Bounds without integrals for a hindered plane rotor

(a) A plane rotor has H = −d²/dθ² + V with V = (1/4) cos θ − (1/4) cos 2θ, on 2π-periodic functions and in units of its rotational constant. E₀ is its lowest energy. Enclose E₀ between the extremes of local energies.
(b) As in (a), with V = (1/4) cos θ − (1/2) cos 2θ.
(c) As in (a), with V = (1/4) cos θ − cos 2θ.

Bounds are rounded outwards (lower ones down, upper ones up). Gaps and percentages come from the rounded numbers as printed.

(a) The ground state has no node, so work among states even in θ. With c = cos θ ∈ [−1, 1], V = −c²/2 + c/4 + 1/4.

The positive function φ = exp(−∫W dθ) has the local energy U = Hφ/φ = V + W′ − W². Barta's inequality gives E₀ ≥ inf U. If φ has finite energy, its energy is an average of U, so E₀ ≤ sup U too.

With W = (bc + a) sin θ, U = b²c⁴ + 2abc³ + (a² − b² + 2b − 1/2)c² + (−2ab + a + 1/4)c − a² − b + 1/4, and inf U is largest near a = −0.264 and b = 0.193. For W = (3c/16 − 1/4) sin θ,
  W′ = 3c²/8 − c/4 − 3/16 and W² = −9c⁴/256 + 3c³/32 − 7c²/256 − 3c/32 + 1/16
  U = 9c⁴/256 − 3c³/32 − 25c²/256 + 3c/32
  U + 19/250 = (c + 4/5)²[(1 − c)(147/1280 − 9c/256) + 7/1800] + (1/900)(c − 1/10)² ≥ 0
so E₀ ≥ −19/250 = −0.076.

The same form can make sup U small instead. For W = (3c/16 − 3/10) sin θ,
  W′ = 3c²/8 − 3c/10 − 3/16 and W² = −9c⁴/256 + 9c³/80 − 351c²/6400 − 9c/80 + 9/100
  U = 9c⁴/256 − 9c³/80 − 449c²/6400 + c/16 − 11/400
  −1/80 − U = (c + 1)[(961/9600)(c − 12/31)² + c²(913/19200 − 9c/256)] ≥ 0
so E₀ ≤ −1/80 < −0.012. Here φ is smooth and bounded.

So −0.076 ≤ E₀ ≤ −0.012, a gap of 14% of the zero-point energy (0.456). Numerically (uncertified) E₀ ≈ −0.0441. On the same scale the lower bound misses it by 7.0%, and the upper by 7.0%.

(b) With c = cos θ ∈ [−1, 1], V = −c² + c/4 + 1/2.

With W = (bc + a) sin θ, U = b²c⁴ + 2abc³ + (a² − b² + 2b − 1)c² + (−2ab + a + 1/4)c − a² − b + 1/2, and inf U is largest near a = −0.278 and b = 0.392. For W = (2c/5 − 11/40) sin θ,
  W′ = 4c²/5 − 11c/40 − 2/5 and W² = −4c⁴/25 + 11c³/50 + 27c²/320 − 11c/50 + 121/1600
  U = 4c⁴/25 − 11c³/50 − 91c²/320 + 39c/200 + 39/1600
  U + 3/20 = (c + 3/4)²(1 − c)(3/10 − 4c/25) + (1/64)(c + 3/25)² + 27/5000 ≥ 0
so E₀ ≥ −3/20 = −0.15.

The same form can make sup U small instead. For W = (c/2 − 1/4) sin θ,
  W′ = c² − c/4 − 1/2 and W² = −c⁴/4 + c³/4 + 3c²/16 − c/4 + 1/16
  U = c⁴/4 − c³/4 − 3c²/16 + c/4 − 1/16
  −U = (1/4)(c + 1)(1 − c)(c − 1/2)² ≥ 0
so E₀ ≤ 0. Here φ is smooth and bounded.

So −0.150 ≤ E₀ ≤ 0.000, a gap of 22% of the zero-point energy (0.676). Numerically (uncertified) E₀ ≈ −0.0742. On the same scale the lower bound misses it by 11%, and the upper by 11%.

(c) With c = cos θ ∈ [−1, 1], V = −2c² + c/4 + 1.

With W = (bc + a) sin θ, U = b²c⁴ + 2abc³ + (a² − b² + 2b − 2)c² + (−2ab + a + 1/4)c − a² − b + 1, and inf U is largest near a = −0.298 and b = 0.730. For W = (3c/4 − 1/4) sin θ,
  W′ = 3c²/2 − c/4 − 3/4 and W² = −9c⁴/16 + 3c³/8 + c²/2 − 3c/8 + 1/16
  U = 9c⁴/16 − 3c³/8 − c² + 3c/8 + 3/16
  U + 7/20 = 9c⁴/16 − 3c³/8 − c² + 3c/8 + 43/80 = (9/16)(c + 5/6)²(c − 7/6)² + (1/32)(c + 1/6)² + 19/3840 ≥ 0
so E₀ ≥ −7/20 = −0.35.

The same form can make sup U small instead. For W = (c − 1/4) sin θ,
  W′ = 2c² − c/4 − 1 and W² = −c⁴ + c³/2 + 15c²/16 − c/2 + 1/16
  U = c⁴ − c³/2 − 15c²/16 + c/2 − 1/16
  −U = (c + 1)(1 − c)(c − 1/4)² ≥ 0
so E₀ ≤ 0. Here φ is smooth and bounded.

So −0.35 ≤ E₀ ≤ 0.00, a gap of 33% of the zero-point energy (1.07). Numerically (uncertified) E₀ ≈ −0.181. On the same scale the lower bound misses it by 16%, and the upper by 17%.